Exact dimer ground states of a spin-(½, ½, 3/2, 3/2) chain with two dimers per cell

Each cell n ∈ ℤ has spins aₙ, bₙ, cₙ and dₙ of lengths ½, ½, 3/2 and 3/2 (ħ = 1), in that order. With Tₙ = aₙ + bₙ and Uₙ = cₙ + dₙ,

H = D + λV, D = Σₙ [0.5 Tₙ² + 0.5 Uₙ²], V = Σₙ [cₙ·Tₙ₊₁ + cₙ·Tₙ + dₙ·Tₙ].

Singlets on these dimers have energy 0. Bracket the range −λ₋ ≤ λ ≤ λ₊ in which no state is lower.

Bounds are rounded outwards (lower ones down, upper ones up), but values after ≈ are rounded to the nearest. Percentages come from the printed bounds.

If C is a spin, or a sum of spins, outside a dimer of total spin T, and has length at most ℓ, then −r T²/2 ≤ C·T ≤ ℓ T²/2, with r = 1 for ℓ = ½ and ℓ + 1 otherwise, the triplet being the worst case. H ≥ 0 as long as each dimer's term in D pays for its terms in λV.

For λ > 0, the terms of V, grouped by dimer, obey (cₙ₋₁ + cₙ + dₙ)·Tₙ ≥ −(11/2) Tₙ²/2, so λ₊ ≥ 2/11. H is also the sum of the translates of

0.125 T₁² + 0.375 T₂² + 0.5 U₁² + λ[c₁·T₂ + c₁·T₁ + d₁·T₁],

which on a₁…b₂ first turns negative at |λ| = 0.5877 for total spin 0, 0.5727 for 1, 0.7722 for 2 and 2.1732 for 3 (and no sooner for any other), so λ₊ ≥ 0.572.

Any state with ⟨λV⟩ < 0 wins once |λ| > ⟨D⟩/|⟨V⟩|. Trial states that gained little or nothing are left out. As a product state that repeats every two cells, couple d₁ + a₂ (spin 2) with c₁ to total spin ½, pointing down, so that ⟨c₁·d₁⟩ = −27/8, ⟨c₁·a₂⟩ = −9/8, ⟨dᶻ₁⟩ = −3/4, ⟨aᶻ₂⟩ = −1/4 and ⟨cᶻ₁⟩ = 1/2; likewise d₂ + a₃ with c₂, pointing up; point b₁ up and b₂ down. Per cell this has ⟨D⟩ = 5/4 and ⟨V⟩ = −25/16, so λ₊ ≤ 4/5. The best state of a finite run, with singlets elsewhere, gives λ₊ ≤ 0.7548 on c₁…b₂ (total spin 1), 0.6858 on c₁…d₂ (0) and 0.6617 on c₁…b₃ (0). Matrix-product states of bond dimension χ give λ₊ ≤ 1.6795/2.7904 ≤ 0.6019 (χ = 8) and 1.6416/2.7371 ≤ 0.5998 (χ = 16). Sharing each term among its copies in a cluster, equally or optimally, gives these lower bounds on λ₊:

best cluster tried of each length | equal shares | optimized | short of 0.5998 by | time
a₁…b₂ | 0.484 | 0.572 | 4.6% | 0.04 s
d₁…b₃ | 0.484 | 0.572 | 4.6% | 0.07 s
c₁…b₃ | 0.436 | 0.585 | 2.5% | 0.8 s
b₁…b₃ | 0.436 | 0.585 | 2.5% | 3 s

So 0.585 ≤ λ₊ ≤ 0.5998. The lower bound comes from the row c₁…b₃, and the upper from the state with χ = 16, by separate certificates that are not printed.

For λ < 0, the terms of −V, grouped by dimer, obey −(cₙ₋₁ + cₙ + dₙ)·Tₙ ≥ −(9/2) Tₙ²/2, so λ₋ ≥ 2/9. H is also the sum of the translates of

(1/12) T₁² + (5/12) T₂² + 0.5 U₁² + λ[c₁·T₂ + c₁·T₁ + d₁·T₁],

which on a₁…b₂ first turns negative at |λ| = 1.2099 for total spin 0, 0.8396 for 1, 0.78596 for 2 and 0.9317 for 3 (and no sooner for any other), so λ₋ ≥ 0.785.

As a product state that repeats every cell, couple c₁ + a₂ (spin 2) with d₁ to total spin ½, pointing up, so that ⟨c₁·d₁⟩ = −27/8, ⟨d₁·a₂⟩ = −9/8, ⟨cᶻ₁⟩ = 3/4, ⟨aᶻ₂⟩ = 1/4 and ⟨dᶻ₁⟩ = −1/2; point b₁ up. Per cell this has ⟨D⟩ = 5/4 and ⟨V⟩ = 21/16, so λ₋ ≤ 20/21 ≈ 0.9524. Finite runs give λ₋ ≤ 0.8692 on c₁…b₃ (total spin 2). Matrix-product states give λ₋ ≤ 1.5866/1.8940 ≤ 0.8377 (χ = 4), 1.4622/1.7993 ≤ 0.8127 (χ = 8) and 1.4668/1.8119 ≤ 0.8096 (χ = 16). Clusters give these lower bounds on λ₋:

best cluster tried of each length | equal shares | optimized | short of 0.8096 by | time
a₁…b₂ | 0.585 | 0.7859 | 2.9% | 0.03 s
d₁…b₃ | 0.585 | 0.7859 | 2.9% | 0.06 s
a₁…d₂ | 0.480 | 0.791 | 2.3% | 0.8 s
a₁…a₃ | 0.480 | 0.791 | 2.3% | 3 s

So 0.791 ≤ λ₋ ≤ 0.8096. The lower bound comes from the row a₁…d₂, and the upper from the state with χ = 16, by separate certificates that are not printed.